A one-dimensional cluster A₂B with contact forces

The real line holds two bosons A of mass 5 and one particle B of mass 3. H = Σpᵢ²/2mᵢ + Σgᵢⱼδ(xᵢ − xⱼ) over three pairs (ħ = 1), where g(AA) = −1 and g(AB) = −2. Is A₂B stable, and where is the bottom E of its spectrum?

Decimal bounds, including those on the margin of stability, are rounded outwards (lower ones down, upper ones up). Percentages come from the printed bounds.

A pair of reduced mass μ has the cusp exp(−κ|x|), with κ = −μg: κ(AA) = 1 × 5/2 = 5/2 and κ(AB) = 2 × 15/8 = 15/4. So A₂ is bound at −½ × 5/2 × 1 = −5/4 and AB is bound at −½ × 15/4 × 2 = −15/4.

Hall–Post: the internal kinetic energy is the sum of the pairs' relative ones with weights (mᵢ + mⱼ)/13, and each weight divides that pair's energy. That gives E ≥ −(5/4)/(10/13) − 2 × (15/4)/(8/13) = −221/16 = −13.8125.

Barta: E is at least the least Hψ/ψ of any positive ψ. The product ψ of the three cusps cancels every δ, and decays in each gap at the rate a = Σκ of the pairs spanning it. With vᵢ = −∂ᵢ ln ψ/mᵢ, the two orderings up to reflection have
ordering | a | v | Hψ/ψ = −Σ½mv² | probability
AAB | 25/4, 15/2 | −5/4, −1/4, 5/2 | −125/32 − 5/32 − 75/8 = −215/16 | 5/8
ABA | 25/4, 25/4 | −5/4, 0, 5/4 | −125/32 − 125/32 = −125/16 | 3/8
The least value, in AAB, proves E ≥ −215/16 = −13.4375. The probabilities go as 1/Πa, halved for ABA with no separate mirror image, and averaging gives E ≤ −725/64 ≤ −11.3281.

The v need not be a gradient. Squaring ∂ᵢ + mᵢvᵢ proves E ≥ −max Σ½mv² whenever the separation speeds of two neighbours, before and after their exchange, add up to at least −2g: 2 for AA and 4 for AB. The optimum rounds to this, with v reversed and negated in mirror images.
ordering | v | Σ½mv²
AAB | −1.19, −0.19, 2.29 | 11.49665
ABA | −1.52, 0, 1.52 | 11.552
In AAB, for instance, AA has 2 × 1 = 2 and AB has 2.48 + 1.52 = 4 with ABA. Hence E ≥ −11.552.

For an upper bound, let the rate in a gap depend freely on the two groups that it separates: a = 6.6 for A–AB and 7.1 for B–A₂.
ordering | probability | v | Σ½mv² | contacts Σga
AAB | 0.6502 | −1.32, −0.1, 71/30 | 12.78 | −6.6 − 14.2 = −20.8
ABA | 0.3498 | −1.32, 0, 1.32 | 8.712 | −13.2 − 13.2 = −26.4
The unrounded entries give E ≤ −11.3996, and sums of 3, 8 and 24 such functions, with identical particles told apart and then symmetrized, give −11.4259, −11.4356 and −11.4372 (0.42 s).

Against E ≤ −11.4372, relative gaps are 21% for Hall–Post, 17% for Barta and 0.67% for the unrounded v, whose bound is −11.5139 (4 ms). Uncertified, the optimum's multipliers (and the trial state) give probability 0.688 (0.663) to AAB and 0.312 (0.337) to ABA, while ⟨δ⟩ is 4.09 (4.23) for AA and 4.74 (4.66) for AB.

Thresholds are −15/4 for A + AB and −5/4 for B + A₂. So A₂B is stable, by at least 7.6872 and at most 7.7639, against A + AB.